A two-dimensional donor in a disc with a magnetic field: local-energy bounds

In effective atomic units, H = ½(−i∇ + A)² − 1/r acts in the 2D continuum region r < 6, with ψ = 0 at r = 6. The vector potential A_φ = 0.025r describes a uniform field B = 0.05. States go as e^(imφ). Bound E, the second level with m = −3, from both sides. Levels are counted within that sector.

Bounds, including intermediate ones, are rounded outwards (lower ones down, upper ones up). Gaps and shortfalls come from the printed numbers.

Here ½(m/r + A_φ)² = 4.5/r² − 0.075 + 0.0003125r². The terms −0.075 + 0.0003125r² are at least −0.075. Removing the wall at r = 6 lowers every level, to the Coulomb level n = 3 + 3/2 = 9/2, so E ≥ −1²/(2·4.5²) − 0.075 ≥ −0.09970. A share 0.18 of the kinetic energy holds −1/r above its level n = 7/2, −(2/49)/0.18. The other 0.82 sees the empty cavity, whose second level exceeds 1.323, so E ≥ 0.82·1.323 − (2/49)/0.18 − 0.075 ≥ 0.7831. The tangent 1/r ≤ (11/8)/r² + 2/11 turns the empty cavity's Bessel order 3 into 5/2. That function's second positive zero exceeds 9.095, so E ≥ 9.095²/72 − 2/11 − 0.075 ≥ 0.8920.

Put r = 6x and write the radial function as r³ f(x). On 0 < x < 1,
  Hf = [−100x f″ − 700f′ − (1200 + 540x − 81x³)f]/(7200x).
The boundary condition is f(1) = 0. Any such f with one simple node and a bounded local energy e = Hf/f is the second eigenfunction of H − e, with eigenvalue 0, so E lies between the extremes of e. The node is put at x = 7/11. For e to stay finite, f needs f′(0) = −(12/7)f(0) (the cusp), f″(1) = −7f′(1) and f″(7/11) = −11f′(7/11).

The simplest choice is f = 147147 − 252252x − 644854x² + 1910844x³ − 1622621x⁴ + 461736x⁵ = (1 − x)(7 − 11x)(21021 + 18018x − 78823x² + 41976x³). Then e = (179287060 − 146010120x − 6104079x² − 21207582x³ − 6384663x⁴ + 3400056x⁵)/(151351200 + 129729600x − 567525600x² + 302227200x³), which is least at x = 1 and greatest at x = 0, so 0.188 ≤ E ≤ 1.185.

Degree 6 allows:
  f = (1 − x)(7 − 11x)(147 + 126x − 743x² + 684x³ − 198x⁴) = 1029 − 1764x − 5852x² + 19548x³ − 21871x⁴ + 11088x⁵ − 2178x⁶,
  f′ = −1764 − 11704x + 58644x² − 87484x³ + 55440x⁴ − 13068x⁵,
  f″ = −11704 + 117288x − 262452x² + 221760x³ − 65340x⁴,
  7200x·Hf = 10924340x − 44804640x² + 67269829x³ − 45437604x⁴ + 13712328x⁵ − 1790532x⁶ − 595431x⁷ + 898128x⁸ − 176418x⁹,
  e = (1560620 − 2387640x + 1017927x² − 121554x³ + 46737x⁴ + 55404x⁵ − 16038x⁶)/(1058400 + 907200x − 5349600x² + 4924800x³ − 1425600x⁴).
Expand both polynomials in x^j(1 − x)^(6 − j):
j | numerator | denominator | ratio
0 | 1560620 | 1058400 | 1.475
1 | 6976080 | 7257600 | 0.961
2 | 12489027 | 15062400 | 0.829
3 | 11286154 | 13766400 | 0.820
4 | 5322537 | 6199200 | 0.859
5 | 1281444 | 1411200 | 0.908
6 | 155456 | 115200 | 1.349
The denominators are positive, so f has no other zero and e is a weighted mean of the ratios. Rows 3 and 0, rounded outwards, prove 0.819 ≤ E ≤ 1.475.

Degree 7 does better:
  f = (1 − x)(7 − 11x)(539 + 462x − 1378x² − 1032x³ + 2375x⁴ − 902x⁵) = 3773 − 6468x − 12033x² + 22662x³ + 20043x⁴ − 60416x⁵ + 42361x⁶ − 9922x⁷,
  f′ = −6468 − 24066x + 67986x² + 80172x³ − 302080x⁴ + 254166x⁵ − 69454x⁶,
  f″ = −24066 + 135972x + 240516x² − 1208320x³ + 1270830x⁴ − 416724x⁵,
  7200x·Hf = 24976980x − 43255080x² − 100562967x³ + 295475012x⁴ − 244297893x⁵ + 73917262x⁶ − 9345057x⁷ + 464184x⁸ + 3431241x⁹ − 803682x¹⁰,
  e = (3568140 + 2995920x − 12269421x² + 5952902x³ − 311718x⁴ + 403488x⁵ + 192375x⁶ − 73062x⁷)/(3880800 + 3326400x − 9921600x² − 7430400x³ + 17100000x⁴ − 6494400x⁵).
Expand both polynomials in x^j(1 − x)^(7 − j):
j | numerator | denominator | ratio
0 | 3568140 | 3880800 | 0.919
1 | 27972900 | 30492000 | 0.917
2 | 80637039 | 91533600 | 0.881
3 | 114429497 | 128685600 | 0.889
4 | 85608980 | 90518400 | 0.946
5 | 32361276 | 32400000 | 0.999
6 | 5481200 | 6105600 | 0.898
7 | 458624 | 460800 | 0.995
Rows 2 and 5, rounded outwards, prove 0.880 ≤ E ≤ 0.999. Subdivision sharpens that to 0.901 ≤ E ≤ 0.996, with e least near x = 0.31.

The next level in the sector is Δ ≈ 0.986 higher. Polynomials that share a numerical solution's node, near x = 0.6318, are fitted to flatten e about its energy. Checked exactly, they give:
degree | lower | upper | gap/Δ | seconds
7 | 0.901 | 0.945 | 0.045 | 0.02
9 | 0.9232 | 0.9258 | 0.0026 | 0.02
11 | 0.924280 | 0.924372 | 9.3e-5 | 0.03
13 | 0.9243215 | 0.9243238 | 2.3e-6 | 0.03
16 | 0.9243225866 | 0.9243225896 | 3.0e-9 | 0.06

At E ≈ 0.9243 the eigenfunction's series begins 1 − 1.71x − 3.21x² + 6.00x³ + 4.00x⁴ − 8.74x⁵, and f/3773 begins 1 − 1.71x − 3.19x² + 6.01x³ + 5.31x⁴ − 16.0x⁵. The printed f of degree 7 has ⟨r⟩ ≈ 3.477, against 3.484 for the eigenfunction (both uncertified). Its bounds are 0.096 Δ apart, while its mean energy is only 1.1e-4 Δ below E (from unrounded values). With the node held at 7/11, the fit of degree 16 gives only 0.900 ≤ E ≤ 0.959, a gap of 0.060 Δ. The comparison bounds fall short of the best upper bound by 1.0 Δ (free atom), 0.14 Δ (shared kinetic energy) and 0.033 Δ (inverse-square tangent).

Local-energy bounds on the same level as the outer wall moves:
outer wall's r | lower | upper
4.2 | 2.16109 | 2.16110
5.4 | 1.19804 | 1.19805
6 | 0.92432 | 0.92433
7.8 | 0.46146 | 0.46147